Raising a lower bound for paired electrons, a few operators at a time: one C–C σ and one π bond and two C–C π bonds of cis-hex-3-ene-1,5-diyne with its C3–C4 bond stretched to 1.55 Å

cis-hex-3-ene-1,5-diyne (C₆H₄, SMILES C#C/C=C\C#C, with its heavy atoms numbered from the left), with its C3–C4 bond stretched from 1.34 to 1.55 Å. Bond lengths in Å: C1–C2, C5–C6 1.20. We keep 8 electrons in 8 delocalized RHF/6-31G orbitals, named by their main parts, and freeze the other 32. Filled in the mean field: 1 = σ(C3–C4), 2 = π(C1–C2) + π(C5–C6) + π(C3–C4), 3 = π(C1–C2) − π(C5–C6), 4 = π(C1–C2) + π(C5–C6) − π(C3–C4). Empty: 5 = π*(C3–C4) − π*(C1–C2) − π*(C5–C6), 6 = π*(C1–C2) − π*(C5–C6), 7 = π*(C3–C4) + π*(C1–C2) + π*(C5–C6), 8 = σ*(C3–C4).

We keep only the states in which every orbital is empty or holds a pair (seniority zero), so that each orbital is a pseudospin. Let b_p remove the pair from orbital p, and n_p = b_p†b_p. Operators on different orbitals commute, b_p b_p = 0 and b_p b_p† = 1 − n_p. Then H = Σ ε_p n_p + Σ_(p<q) [V_pq n_p n_q + K_pq (b_p†b_q + b_q†b_p)], where ε is the energy of a pair, V the repulsion of two pairs and K the exchange integral. It is defined by these rounded values, in millihartree, and any others are zero.
ε1 = −5667, ε2 = −4329, ε3 = −3825, ε4 = −4014, ε5 = −3947, ε6 = −3040, ε7 = −3276, ε8 = −3939
V12 = 1254, V13 = 916, V14 = 1306, V15 = 1465, V16 = 967, V17 = 1238, V18 = 2220, V23 = 876, V24 = 954, V25 = 1045, V26 = 1040, V27 = 1102, V28 = 1281, V34 = 884, V35 = 923, V36 = 1100, V37 = 1066, V38 = 930, V45 = 1021, V46 = 952, V47 = 1027, V48 = 1332, V56 = 946, V57 = 1023, V58 = 1495, V67 = 932, V68 = 987, V78 = 1263
K12 = 20, K13 = 1, K14 = 31, K15 = 15, K16 = 6, K17 = 9, K18 = 155, K23 = 111, K24 = 75, K25 = 57, K26 = 43, K27 = 41, K28 = 10, K34 = 65, K35 = 44, K36 = 60, K37 = 48, K38 = 2, K45 = 80, K46 = 47, K47 = 48, K48 = 14, K56 = 55, K57 = 82, K58 = 23, K67 = 147, K68 = 3, K78 = 14

E₀ is the lowest energy of this H for 4 pairs. Leaving out states can only raise the energy, so a lower bound for this H is not one for the whole active space. ⟨H⟩ is linear in the moments, the expectation values of normal-ordered products. As H is real, we can take the state to be real, so that a product and its adjoint have the same moment. Minimizing ⟨H⟩ over all values of the moments that meet a chosen set of necessary conditions is a semidefinite program, and gives a lower bound (the moment or sum-of-squares hierarchy, or bootstrap).

The conditions that we impose are:
- Products of occupations have the moments of some probability distribution over determinants with 4 pairs. Any other moment has the box bounds ±0.5.
- The square O†O has ⟨O†O⟩ ≥ 0 for every real combination O of the operators in a chosen basis, so that their moment matrix ⟨A†B⟩ is positive semidefinite. The basis can hold products of b, b† and n on up to two orbitals. The matrix has a block for each change in the number of pairs: b (with nb), b† (with nb†), b†b (with 1, n and nn), bb and b†b†. A moment enters the program when it first appears in H or in a condition, so a larger basis can bring new unknowns. So we test a candidate on the known part of its matrix, leaving out the operators whose products with it are new moments.

This H is small enough to diagonalize, so we do that first. To make a trial state, we take the main kets of the exact lowest state, and optimize and round their amplitudes. This trial state, which we don't normalize, gives an upper bound. Its kets list the orbitals that hold a pair.
ψ = 500|1 2 3 4⟩ − 94|1 2 3 5⟩ − 43|2 3 4 8⟩ − 25|1 3 4 5⟩ − 23|1 2 4 6⟩ − 15|1 2 4 5⟩ − 15|1 2 3 6⟩ − 14|1 2 4 7⟩ − 12|1 3 4 6⟩ − 12|1 2 3 7⟩ − 11|1 3 4 7⟩ + 8|2 3 5 8⟩ + 5|1 2 5 6⟩ + 4|1 3 5 6⟩ + 3|1 2 5 7⟩ + 3|1 3 5 7⟩ − 2|2 3 4 5⟩ + 2|1 4 5 6⟩ − 2|1 2 3 8⟩ − 2|1 3 4 8⟩ + 2|3 4 5 8⟩ + 2|2 4 6 8⟩ − |2 3 4 7⟩ + |1 4 5 7⟩ + |1 2 6 7⟩ + |1 4 6 7⟩ + |2 4 5 8⟩ + |2 3 6 8⟩ + |3 4 6 8⟩ + |2 3 7 8⟩ + |2 4 7 8⟩
Its energy is U ≈ −11686.291, and its correlation energy, counted from its first ket, is 41. The orbitals hold 1.99, 1.99, 1.99, 1.93, 0.07, 0.01, 0.00 and 0.01 electrons, each rounded separately. By the gap we mean U minus the lower bound, and by a gain or loss a rise or fall of the lower bound. We also use E₀ to judge our progress and decide when to stop.

We start with these operators in the basis:
Block b†: b1†, b2†, b3†, b4†, b5†, b6†, b7†, b8†
The bound is then −11970.9.

At each step we look for single operators or small groups that would rule out the current minimizer, and shortlist them, mainly by cheap estimates that use ψ. We try each candidate by solving again, and keep the one that raises the bound most per operator. Those that we show or work through are picked afterwards: the winner, and a sample that favours large gains and violations. Choices are made before rounding, and ties or very near ties are broken arbitrarily. Gains, losses and computed bounds follow from the rounded gaps, so a very small gain or loss shows as zero. Moments, matrix entries, weights and other diagnostics are each rounded from unrounded values, so they can disagree in the last digits, or show as zero when small. Numbers are computed in floating point unless they are called proved. Proved bounds are rounded outwards, and the windows between them come from the printed numbers, as do percentages. By the minimizer we mean the optimal moments, taken near their analytic centre if they aren't unique.

The dual solution is a certificate: it writes ⟨H⟩ as the bound plus nonnegative terms, such as weighted squares. A term's slack is its value in ψ, so the slacks add up to the gap and show where the bound, or ψ, falls short. In a tight certificate, an operator's square can therefore have a large weight only if the operator nearly annihilates ψ. A certificate's split into squares isn't unique, so squares that we quote in different places can come from different splits.

Step 1. The gap is 284.6. We try 28 candidates, and show 10.
Terms with most slack, taking at most one from each block: the square of b5† + 0.93 b7† + 0.82 b6† + 0.38 b4† + … with weight 60 has 139; 195(0.5 + ⟨b6†b7⟩) has 98.
(a) The minimizer has ⟨b5†b7⟩ = −0.5 (0.01 in ψ; coefficient 164 in ⟨H⟩, counting every term with this moment), ⟨b6†b7⟩ = −0.5 (0.00 in ψ; coefficient 294 in ⟨H⟩), ⟨b5†b6⟩ = −0.47 (0.01 in ψ; coefficient 110 in ⟨H⟩), ⟨n5⟩ = 0.02, ⟨n6⟩ = 0 and ⟨n7⟩ = 0. For O = b5 + b6 + b7,
⟨O†O⟩ = ⟨n5⟩ + ⟨n6⟩ + ⟨n7⟩ + 2⟨b5†b6⟩ + 2⟨b5†b7⟩ + 2⟨b6†b7⟩ = 0.02 + 0.00 + 0.00 − 0.94 − 1.00 − 1.00 = −2.92, against 0.08 in ψ.
Adding b5, b6 and b7 would constrain ⟨b6†b7⟩ and ⟨b5†b7⟩, whose box-bound terms have slack 98 + 21 = 119. They gain 234.2.
(b) The minimizer has ⟨n6n7⟩ = 0. For O = n7b6† + 0.4 b7†,
⟨O†O⟩ = [⟨n7⟩ − ⟨n6n7⟩] + 0.16[1 − ⟨n7⟩] + 0.8⟨b6†b7⟩ = 0.00 + 0.16 − 0.40 = −0.24, against 0.16 in ψ.
Adding n7b6† would bring in 6 new moments, and constrain ⟨b6†b7⟩, whose box-bound term has slack 98. It gains 98.5.
Gains from other candidates: n6 and b6†b7 → 127.2; b6 and b7 → 127.2; n8b5† → 8.7; n6b7† → 97.4; n6b7† and n7b6† → 127.2; n6b8† → 9.5; n8b6† → 9.7; n8b7† → 1.6.
We keep n7b6†.

Step 2. The gap is 186.1. We try 30 candidates, and show 12.
Terms with most slack: the square of n7b6† + 0.48 b7† + 0.46 b4† + 0.42 b3† + … with weight 188 has 62; 102(0.5 + ⟨b5†b7⟩) has 52; 67(0.5 + ⟨b5†b6⟩) has 34.
(a) The minimizer has ⟨b5†b7⟩ = −0.5 (0.01 in ψ; coefficient 164 in ⟨H⟩), ⟨n5⟩ = 0.01 and ⟨n5n7⟩ = 0.01. For O = n5b7† + 0.4 b5†,
⟨O†O⟩ = [⟨n5⟩ − ⟨n5n7⟩] + 0.16[1 − ⟨n5⟩] + 0.8⟨b5†b7⟩ = 0.00 + 0.16 − 0.40 = −0.24, against 0.20 in ψ.
Adding n5b7† would bring in 6 new moments, and constrain ⟨b5†b7⟩, whose box-bound term has slack 52. It gains 45.4.
(b) The minimizer has ⟨n8⟩ = 0 (0.007 in ψ), ⟨b1†b8⟩ = −0.119 (−0.085 in ψ; coefficient 310 in ⟨H⟩) and ⟨n1n8⟩ = 0. For O = n8b1† + 0.1 b8†,
⟨O†O⟩ = [⟨n8⟩ − ⟨n1n8⟩] + 0.01[1 − ⟨n8⟩] + 0.2⟨b1†b8⟩ = 0.0000 + 0.0100 − 0.0238 = −0.0138, against 0.0002 in ψ.
Adding n8b1† would bring in 7 new moments. It gains 7.5.
Gains from other candidates: n5 and b5†b7 → 61.3; b7†b5 and b7†b6 → 43.6; b7†b5, b7†b6 and n7 → 128.5; b7†b5 and n7 → 61.6; b5 and b7 → 60.2; b5, b7 and b8 → 89.1; n6b5† → 42.2; n7b5† → 39.5; n8b5† → 15.7; n6b7† → 28.7.
We keep n5b7†. The new certificate has n5b7† in the square of n5b7† + 0.31 b5† + 0.16 b6† − 0.16 n7b6†, with weight 195, and its cross terms with n5b7† supply 120 of the coefficient 164 of ⟨b5†b7⟩ in ⟨H⟩.

In tables, O combines the new operators, and perhaps some already in the basis, so that its square has a negative average at the minimizer.

Step 3. The gap is 140.7. We try 31 candidates, and show 6.
The off-diagonal moments that lower the minimizer's energy most, relative to ψ, are ⟨b5†b6⟩ = −0.5 (0.01 in ψ; coefficient 110 in ⟨H⟩), ⟨b6†b7⟩ = −0.15 (0.00 in ψ; coefficient 294 in ⟨H⟩), ⟨b5†b7⟩ = −0.20 (0.01 in ψ; coefficient 164 in ⟨H⟩) and ⟨b5†b8⟩ = −0.5 (0.00 in ψ; coefficient 46 in ⟨H⟩).
The minimizer has ⟨b5†b6⟩ = −0.5 (0.01 in ψ; coefficient 110 in ⟨H⟩), ⟨n5⟩ = 0.07, ⟨n6⟩ = 0, ⟨n5n7⟩ = 0.01, ⟨n6n7⟩ = 0 and ⟨n7b5†b6⟩ = 0.02. For O = b7†b6 + 0.9 b7†b5,
⟨O†O⟩ = [⟨n6⟩ − ⟨n6n7⟩] + 0.81[⟨n5⟩ − ⟨n5n7⟩] + 1.8[⟨b5†b6⟩ − ⟨n7b5†b6⟩] = 0.00 + 0.05 − 0.94 = −0.89, against 0.048 in ψ.
Adding b7†b5 and b7†b6 gains 30.4.
Other candidates:
add | O | ⟨O†O⟩ | in ψ | gain
b5†b7, b5†b8 | b5†b7 + b5†b8 | −1.2 | 0.01 | 11.6
b5, b6 | b6 + 0.9 b5 | −0.84 | 0.048 | 28.5
n5b6† | n5b6† + 0.5 b5† | −0.20 | 0.29 | 25.5
n6b5† | n6b5† + 0.4 b6† | −0.24 | 0.17 | 28.8
n5b8† | n5b8† + 0.5 b5† | −0.20 | 0.28 | 7.7
We keep n6b5†.

If a square averages to −v at the minimizer, forcing it up to zero should raise the bound by about kv²/2, where k is its stiffness. A new operator often gains more than that, since it allows other squares too. One extra solve gives the stiffness of every square: 1/k = gᵀ(∇²Φ)⁻¹g, where g is the gradient of that average with respect to the independent moments, and Φ = −μ Σ log det is the interior-point solver's barrier, summed over the blocks and scalar inequalities, at the central path's point with μ = gap/200. These estimates can be a poor guide, so we leave them out at steps where box bounds account for much of the gap, and out of a step's table, or its set of worked examples, if that has an estimate far above the gap.

Step 4. The gap is 111.9. We try 30 candidates, and show 10.
(a) The minimizer has ⟨b5†b8⟩ = −0.5 (0.00 in ψ; coefficient 46 in ⟨H⟩), ⟨n5⟩ = 0.10, ⟨n8⟩ = 0 and ⟨n5n8⟩ = 0. For O = b5†b8 + 0.9 n5,
⟨O†O⟩ = [⟨n8⟩ − ⟨n5n8⟩] + 0.81⟨n5⟩ + 1.8⟨b5†b8⟩ = 0.00 + 0.08 − 0.90 = −0.82, against 0.040 in ψ.
Adding n5 and b5†b8 would give the enlarged matrix the lowest eigenvalue −0.45, whose eigenvector's square has stiffness 1600, which suggests a gain of 162, except that a gain can't exceed the gap. They gain 17.3.
(b) The minimizer has ⟨b5†b7⟩ = −0.27 (0.01 in ψ; coefficient 164 in ⟨H⟩), ⟨n7⟩ = 0.02 and ⟨n5n7⟩ = 0.01. For O = n7b5† + 0.9 n5b7†,
⟨O†O⟩ = [⟨n7⟩ − ⟨n5n7⟩] + 0.81[⟨n5⟩ − ⟨n5n7⟩] + 1.8⟨b5†b7⟩ = 0.01 + 0.07 − 0.49 = −0.41, against 0.043 in ψ.
Adding n7b5† would bring in 5 new moments, and give eigenvalue −0.29 and stiffness 980, so we expect 41. It gains 24.9.
Gains from other candidates: b5†b7 and b5†b8 → 13.6; b5 and b8 → 17.3; n8b4† → 2.9; n5b8† → 6.7; n5b8† and n8b5† → 17.4; n8b5† → 17.1; n6b7† → 21.1; n7b8† → 12.3.
We keep n7b5†. The new certificate has n7b5† in the square of n7b6† + 0.49 n7b5† + 0.32 n5b7† + 0.21 b7†, with weight 256, and its cross terms with n7b5† supply 134 of the coefficient 164 of ⟨b5†b7⟩ in ⟨H⟩.

Step 5. The gap is 87.0. We try 31 candidates, and show 8.
Terms with most slack: the square of n7b6† + 0.3 b4† + 0.27 b7† + 0.26 b3† + … with weight 520 has 37; 37(0.5 + ⟨b5†b8⟩) has 18.
Off the diagonal, the energy is lowered most by ⟨b6†b7⟩ = −0.20 (0.00 in ψ; coefficient 294 in ⟨H⟩), ⟨b5†b8⟩ = −0.5 (0.00 in ψ; coefficient 46 in ⟨H⟩) and ⟨b7†b8⟩ = −0.5 (0.00 in ψ; coefficient 28 in ⟨H⟩).
The minimizer has ⟨b5†b8⟩ = −0.5 (0.00 in ψ; coefficient 46 in ⟨H⟩), ⟨n5⟩ = 0.04, ⟨n8⟩ = 0 and ⟨n5n8⟩ = 0. For O = n5 + b5†b8,
⟨O†O⟩ = ⟨n5⟩ + [⟨n8⟩ − ⟨n5n8⟩] + 2⟨b5†b8⟩ = 0.04 + 0.00 − 1.00 = −0.96, against 0.05 in ψ.
Adding n5 and b5†b8 gains 18.4.
Other candidates:
add | O | ⟨O†O⟩ | in ψ | gain
b7†b6, b7†b8 | b7†b6 + b7†b8 | −1.2 | 0.01 | 0.8
b5, b8 | b5 + b8 | −1.0 | 0.05 | 18.4
n5b4† | n5b4† + 0.2 b5† | −0.012 | 0.0002 | 1.2
n6b4† | n6b4† − 0.4 n7b6† + 0.1 b6† | −0.012 | 0.0053 | 0.5
n5b6† | n6b5† + 0.8 n5b6† | −0.070 | 0.040 | 3.7
n6b7† | n6b7† + 0.9 n7b6† | −0.32 | 0.010 | 31.5
b6b7, b7b8 | b6b7 − b7b8 | −0.21 | <0.001 | 8.1
We keep n6b7†.

Step 6. The gap is 55.5. We try 31 candidates, and show 8.
Terms with most slack: 37(0.5 + ⟨b5†b8⟩) has 19; the square of b4† + 0.88 n6b5† + 0.79 b3† + 0.57 b2† + … with weight 182 has 12; 23(0.5 + ⟨b7†b8⟩) has 11.
Off the diagonal, the energy is lowered most by ⟨b5†b8⟩ = −0.5 (0.00 in ψ; coefficient 46 in ⟨H⟩), ⟨b7†b8⟩ = −0.5 (0.00 in ψ; coefficient 28 in ⟨H⟩) and ⟨b5†b6⟩ = −0.10 (0.01 in ψ; coefficient 110 in ⟨H⟩).
The minimizer has ⟨b5†b8⟩ = −0.5 (0.00 in ψ; coefficient 46 in ⟨H⟩), ⟨n5⟩ = 0.06, ⟨n8⟩ = 0 and ⟨n5n8⟩ = 0. For O = b5†b8 + 0.9 n5,
⟨O†O⟩ = [⟨n8⟩ − ⟨n5n8⟩] + 0.81⟨n5⟩ + 1.8⟨b5†b8⟩ = 0.00 + 0.05 − 0.90 = −0.85, against 0.040 in ψ.
Adding n5 and b5†b8 would constrain ⟨b5†b8⟩, whose box-bound term has slack 19. They gain 18.6.
Other candidates:
add | O | ⟨O†O⟩ | in ψ | gain
b6†b5, b6†b8 | b6†b8 + 0.9 b6†b5 | −0.94 | 0.040 | 17.6
b8†b5, n8 | n8 + 0.9 b8†b5 | −0.85 | 0.040 | 18.6
b5, b8 | b8 + 0.9 b5 | −0.85 | 0.040 | 18.6
n5b6† | n6b5† + 0.8 n5b6† | −0.11 | 0.040 | 4.8
n8b5† | n8b5† + 0.4 b8† | −0.24 | 0.17 | 18.3
n7b8† | n7b8† + 0.4 b7† | −0.24 | 0.16 | 9.9
n7b8†, n8b7† | n7b8† + n8b7† | −1.0 | 0.01 | 11.3
We keep n8b5†.

Step 7. The gap is 37.2. We try 30 candidates, and show 10.
Terms with most slack: the square of b4† + 0.84 n6b5† + 0.78 b3† + 0.57 b2† + … with weight 178 has 13; 22(0.5 + ⟨b7†b8⟩) has 11.
(a) The minimizer has ⟨b7†b8⟩ = −0.5 (0.00 in ψ; coefficient 28 in ⟨H⟩), ⟨n8⟩ = 0.00 and ⟨n7n8⟩ = 0. For O = n8b7† + 0.4 b8†,
⟨O†O⟩ = [⟨n8⟩ − ⟨n7n8⟩] + 0.16[1 − ⟨n8⟩] + 0.8⟨b7†b8⟩ = 0.00 + 0.16 − 0.40 = −0.24, against 0.17 in ψ.
Adding n8b7† would bring in 5 new moments. It gains 10.8.
(b) The minimizer has ⟨n7⟩ = 0.00. For O = n7b8† + n8b7†,
⟨O†O⟩ = [⟨n7⟩ − ⟨n7n8⟩] + [⟨n8⟩ − ⟨n7n8⟩] + 2⟨b7†b8⟩ = 0.00 + 0.00 − 1.00 = −1.00, against 0.01 in ψ.
Adding n7b8† and n8b7† would bring in 10 new moments. They gain 11.1, and separately they gain 9.8 and 10.8.
(c) For O = n7b8† + 0.4 b7†,
⟨O†O⟩ = [⟨n7⟩ − ⟨n7n8⟩] + 0.16[1 − ⟨n7⟩] + 0.8⟨b7†b8⟩ = 0.00 + 0.16 − 0.40 = −0.24, against 0.16 in ψ.
Adding n7b8† would bring in 5 new moments. It gains 9.8.
Gains from other candidates: n7 and b7†b8 → 11.1; b7 and b8 → 11.1; n5b6† → 4.8; n5b8† → 0.6; n6b8† → 0.6; n6b8† and n8b6† → 0.6; n8b6† → 0.6.
We keep n8b7†. The new certificate has n8b7† in the square of n8b7† − 0.83 n7b5† + 0.77 n8b5† + 0.05 b8† + …, with weight 220, and its cross terms with n8b7† supply 23 of the coefficient 28 of ⟨b7†b8⟩ in ⟨H⟩.

Step 8. The gap is 26.35. We try 30 candidates, and show 6.
Off the diagonal, the energy is lowered most by ⟨b5†b6⟩ = −0.10 (0.01 in ψ; coefficient 110 in ⟨H⟩), ⟨b1†b8⟩ = −0.12 (−0.09 in ψ; coefficient 310 in ⟨H⟩), ⟨b4†b7⟩ = −0.11 (−0.02 in ψ; coefficient 96 in ⟨H⟩) and ⟨b4†b6⟩ = −0.07 (−0.03 in ψ; coefficient 94 in ⟨H⟩).
The minimizer has ⟨b7†b8⟩ = −0.023 (0.000 in ψ; coefficient 28 in ⟨H⟩), ⟨n7⟩ = 0.003, ⟨n8⟩ = 0.001 and ⟨n7n8⟩ = 0. For O = n7b8† + n8b7†,
⟨O†O⟩ = [⟨n7⟩ − ⟨n7n8⟩] + [⟨n8⟩ − ⟨n7n8⟩] + 2⟨b7†b8⟩ = 0.003 + 0.001 − 0.046 = −0.042, against 0.010 in ψ.
Adding n7b8† would bring in 5 new moments, and give eigenvalue −0.024 and stiffness 720, so we expect 0.21. It gains 0.29.
Other candidates:
add | lowest eigenvector of the enlarged matrix | eigenvalue −v | eigenvector's square in ψ | k | kv²/2 | gain
b6†b4, b6†b5, n6 | 0.7 n6 + 0.6 b6†b5 + 0.2 b6†b4 | −0.094 | 0.0057 | 1900 | 8.4 | 6.41
b7†b4, b7†b5, b7†b6 | 0.7 b7†b6 + 0.6 b7†b5 + 0.2 b7†b4 | −0.093 | 0.0055 | 2000 | 8.6 | 6.38
n8b1† | 0.8 n8b1† + 0.5 b1† + 0.2 b8† + … | −0.022 | 0.0022 | 14000 | 3.4 | 2.97
n5b6† | 0.8 n6b5† + 0.6 n5b6† + 0.06 b5† + 0.04 b6† + … | −0.071 | 0.031 | 1500 | 3.8 | 4.82
n6b8†, n8b6† | 0.7 n8b6† + 0.7 n6b8† + 0.3 b6† + 0.3 b8† + … | −0.70 | 0.15 | 1.7 | 0.42 | 0.51
We keep n5b6†.

Step 9. The gap is 21.53. We try 30 candidates, and show 12.
(a) The minimizer has ⟨b1†b8⟩ = −0.124 (−0.09 in ψ; coefficient 310 in ⟨H⟩), ⟨n8⟩ = 0.001 (0.007 in ψ) and ⟨n1n8⟩ = 0. For O = n8b1† + 0.1 b8†,
⟨O†O⟩ = [⟨n8⟩ − ⟨n1n8⟩] + 0.01[1 − ⟨n8⟩] + 0.2⟨b1†b8⟩ = 0.0010 + 0.0100 − 0.0248 = −0.0138, against 0.0002 in ψ.
Adding n8b1† would bring in 10 new moments, and give eigenvalue −0.022 and stiffness 14000, so we expect 3.4. It gains 3.10.
(b) The minimizer has ⟨b6†b8⟩ = −0.5 (0.00 in ψ; coefficient 6 in ⟨H⟩), ⟨n6⟩ = 0.00 and ⟨n6n8⟩ = 0. For O = n6b8† + n8b6†,
⟨O†O⟩ = [⟨n6⟩ − ⟨n6n8⟩] + [⟨n8⟩ − ⟨n6n8⟩] + 2⟨b6†b8⟩ = 0.00 + 0.00 − 1.00 = −1.00, against 0.01 in ψ.
Adding n6b8† and n8b6† would bring in 10 new moments, and give eigenvalue −0.71 and stiffness 1.9, so we expect 0.48. They gain 0.46, and separately they gain 0.39 and 0.46.
Gains from other candidates: the constant and b1†b8 → 3.07; n1 and b1†b8 → 3.10; b1 and b8 → 3.10; n5b4† → 2.69; n6b4† → 1.22; n7b4† → 1.51; n5b8† → 0.39; n6b8† → 0.39; n7b8† → 0.27; b4†b5†, b5†b6† and b5†b7† → 2.69.
We keep n8b1†. To see why n8b1† and b8† go together, note that n8b1†|2 3 4 8⟩ = b8†|1 2 3 4⟩. These kets have amplitudes −43 and 500 in ψ, so they cancel in n8b1† + 0.086 b8†. Its square averages to 0.000006 in ψ, against 0.0073 for n8b1† alone. The new certificate has n8b1† in the square of n8b1† − 0.44 b1† + 0.05 b8† + …, with weight 2796, and its cross terms with n8b1† supply 294 of the coefficient 310 of ⟨b1†b8⟩ in ⟨H⟩.

Step 10. The gap is 18.43. We try 28 candidates, and show 8.
Off the diagonal, the energy is lowered most by ⟨b4†b7⟩ = −0.11 (−0.02 in ψ; coefficient 96 in ⟨H⟩), ⟨b4†b6⟩ = −0.10 (−0.03 in ψ; coefficient 94 in ⟨H⟩), ⟨b5†b8⟩ = −0.08 (0.00 in ψ; coefficient 46 in ⟨H⟩) and ⟨b5†b7⟩ = −0.012 (0.006 in ψ; coefficient 164 in ⟨H⟩).
add | eigenvector | −v | in ψ | k | kv²/2 | gain
b8†b5, b8†b7, n8 | 0.7 n8 + 0.6 b8†b7 + 0.4 b8†b5 | −0.084 | 0.015 | 1100 | 3.9 | 2.93
b5, b7, b8 | 0.7 b8 + 0.5 b7 + 0.4 b5 | −0.083 | 0.015 | 1200 | 4.1 | 2.93
n1b5† | 0.7 n8b5† + 0.4 n1b5† − 0.4 b5† − 0.3 n8b1† + … | −0.0026 | 0.0025 | 240000 | 0.81 | 1.51
n7b2† | 0.9 n7b2† + 0.5 b2† + 0.05 b7† − 0.05 n8b7† + … | −0.0022 | 0.00048 | 50000 | 0.12 | 0.10
n5b4† | 0.8 b4† − 0.5 n5b4† + 0.09 b7† + 0.08 b6† + … | −0.013 | 0.0089 | 22000 | 1.9 | 2.84
n5b8† | 0.7 n8b5† + 0.6 n5b8† + 0.3 n5b6† + 0.1 n8b7† + … | −0.066 | 0.035 | 100 | 0.22 | 1.15
n6b8† | 0.9 n6b8† + 0.3 b6† + 0.2 n5b6† + 0.1 b8† + … | −0.13 | 0.12 | 11 | 0.09 | 0.20
n6b8†, n8b6† | 0.7 n6b8† + 0.7 n8b6† + 0.2 b8† + 0.2 b6† + … | −0.46 | 0.10 | 2.4 | 0.25 | 0.27
We keep n5b4†.

Steps 11 to 17, showing only what we keep:
step | gap | add | O | ⟨O†O⟩ | in ψ | gain
11 | 15.59 | n1b5† | n8b5† − 0.7 b5† + 0.7 n1b5† − 0.7 n8b1† | −0.0048 | 0.0044 | 1.32
12 | 14.27 | n7b8† | n7b8† + n8b7† | −0.14 | 0.010 | 1.59
13 | 12.68 | n6b8† | n6b8† + 0.4 b6† | −0.24 | 0.16 | 1.03
14 | 11.65 | n5b8† | n5b4† + 0.9 n8b5† + 0.8 n5b8† + 0.2 b5† | −0.050 | 0.032 | 0.58
15 | 11.07 | b4, b5, b7 | b7 + 0.7 b5 + 0.2 b4 | −0.033 | 0.0073 | 2.68
16 | 8.39 | b6 | b6 + 0.7 b5 + 0.2 b4 | −0.027 | 0.0091 | 2.44
17 | 5.95 | b3 | b6 + 0.7 b7 + 0.1 b3 | −0.0091 | 0.0049 | 2.35

With 19 operators added, the bound is −11689.89 and the gap is 3.60. We stop here to keep the program small.

Gains from completing one block: b†b → 3.55; b → 3.55; b† → 2.40; bb → 0.27; b†b† → 1.61.
Putting every allowed operator into the basis would leave a gap of 0.052.

The sum-of-squares certificate for the conditions that we chose, rounded to rational numbers and verified in exact arithmetic, proves E₀ ≥ −11689.90. These are some of its main squares:
weight | operator | slack
1957 | n8b1† − 0.33 b1† − 0.23 n1b5† + 0.23 b5† + … | 0.11
934 | n5b4† − 0.64 b4† + 0.07 b5† + 0.04 n5b6† + … | 0.12
910 | b1† + 0.22 n8b5† + 0.1 n1b5† + 0.09 b8† + … | 0.18
719 | b3† + 0.15 b2† + 0.09 b4† + 0.06 b6† + … | 0.10
682 | b2† + 0.09 b4† + 0.08 b5† + 0.05 b7† + … | 1.14
575 | n8b5† − 0.95 b5† + 0.95 n1b5† + 0.04 n7b5† + … | 0.09
Note that b1†|2 3 4 8⟩ = b8†|1 2 3 4⟩. These kets have amplitudes −43 and 500 in ψ, so they cancel in b1† + 0.086 b8†. Its square averages to 0.000025 in ψ, against 0.0073 for b1† alone.
Note that b3†|1 2 4 6⟩ = b6†|1 2 3 4⟩. These kets have amplitudes −23 and 500 in ψ, so they cancel in b3† + 0.046 b6†. Its square averages to 0.0017 in ψ, against 0.0038 for b3† alone.
Note that b2†|1 3 4 5⟩ = b5†|1 2 3 4⟩. These kets have amplitudes −25 and 500 in ψ, so they cancel in b2† + 0.05 b5†. Its square averages to 0.0011 in ψ, against 0.0035 for b2† alone.

With the trial state, we have proved −11689.90 ≤ E₀ ≤ −11686.29, a window of 3.61, or 8.8% of ψ's correlation energy. Our earlier diagonalization gave E₀ ≈ −11686.34, so the lower bound is off by 3.56 and the upper by 0.05.